Delsarte–Yudin bounds for 43 particles on the sphere S² with the flat-topped repulsion exp(−(r/1.2)⁴)

N = 43 classical particles lie on the unit sphere in ℝ³, and r is the chord between two. The energy E sums exp(−(r/1.2)⁴) over all 903 pairs, and E₀ is its minimum. Particles may coincide.

Bounds are rounded outwards (lower ones down, upper ones up). Gaps and the slack on the trial come from the printed bounds, and shares of the slack are rounded so that they add up.

Write exp(−(r/1.2)⁴) as f(t), with t = x·y = 1 − r²/2. The zonal polynomials of S² are P₁ = t, P₂ = (3t² − 1)/2, P₃ = (5t³ − 3t)/2, P₄ = (35t⁴ − 30t² + 3)/8, P₅ = (63t⁵ − 70t³ + 15t)/8, … By the addition theorem, each structure factor S_k = 1 + (2/43) Σ_pairs P_k(t) is a sum of squares. For h = Σ c_k P_k,
E = 924.5 c₀ − 21.5 h(1) + Σ_pairs (f − h) + 21.5 Σ_(k≥1) c_k S_k,
so E₀ ≥ 924.5 c₀ − 21.5 h(1) if h ≤ f and c₁, c₂, … ≥ 0. Numerically f = 0.319 + 0.568 P₁ + 0.271 P₂ − 0.0438 P₃ − 0.0971 P₄ − 0.0309 P₅ + 0.00637 P₆ + … The negative P₃ term rules out h = f.

Linear programs find h, and interval arithmetic proves h ≤ f. The dual optimum (uncertified) gives a particle w partners at each contact point t, and its first negative S_k shows the least degree worth trying next.
degree | t (w) with w ≥ 0.01 | f(t) | lower bound | next S_k ≤ −0.002 (k ≤ 30) | seconds
1 | −0.024 (42) | 0.132 | 119 | S₂ = −20 | 0.05
2 | −1 (6), −0.075 (28.8), 1 (7.2) | 0.0004, 0.108, 1 | 220.84 | S₅ = −1.8 | 0.02
5 | −0.984 (6.5), −0.057 (28.6), 1 (7) | 0.001, 0.116, 1 | 221.39 | – | 0.05

The best of 300 descents puts the particles on 6 sites, to within r = 0.02: 1 site holding 8 and 5 sites holding 7. Pairs of sites lie at t = −1 (×1), −0.999 (×2), −0.018 (×4), 0.0003 (×4), 0.018 (×4). Its S_k start 0.0060, 0.024, 0.070, 25, 0.028, 5.4. Its verified energy gives 221.39 ≤ E₀ ≤ 222.44. Random positions average 288.07, so the correlation energy (the amount that the upper bound saves) is 65.63. Relative to the correlation energy, the gap is 158% at degree 1, 2.4% at 2 and 1.6% at 5.

A short certificate is exactly
h = 0.26269 + 0.4833 P₁ + 0.2374 P₂ + 0.0166 P₅,
with h ≤ f proved on 13 subintervals. It has h(1) = 0.99999 against f(1) = 1, so E₀ ≥ 221.35. Its slack on the trial is 1.09. From unrounded values, the S_k supply 18.1% of that, including S₁ (5.8%) and S₂ (11.4%). The table shares out the rest, assigning the trial's pairs to the nearest local minimum of f − h.
t | P₁, P₂, P₅ | f | h | pairs | share of slack
−0.983 | −0.983, 0.949, −0.76 | 0.00051 | 0.00039 | 154 | 3.6%
−0.057 | −0.057, −0.495, −0.105 | 0.11588 | 0.11585 | 616 | 78.2%
1 | 1, 1, 1 | 1.00000 | 0.99999 | 133 | 0.1%

The same h gives E₀ ≥ 0.131345N² − 0.499995N for every N.
N | lower | trial's sites × occupancy | upper
41 | 200.291 | 5×7 + 1×6 | 201.273
42 | 210.692 | 6×7 | 211.497
43 | 221.35 | 1×8 + 5×7 | 222.44
44 | 232.28 | 2×8 + 4×7 | 233.51
45 | 243.47 | 3×8 + 3×7 | 244.72

Must particles come close? If all pairs have r ≥ r₀, h ≤ f is only needed there, and degree 30 gives E ≥ 221.43 for r₀ = 0.02, E ≥ 221.66 for r₀ = 0.05 and E ≥ 223.65 for r₀ = 0.1. The last exceeds the upper bound, so every ground state has a pair with r < 0.1.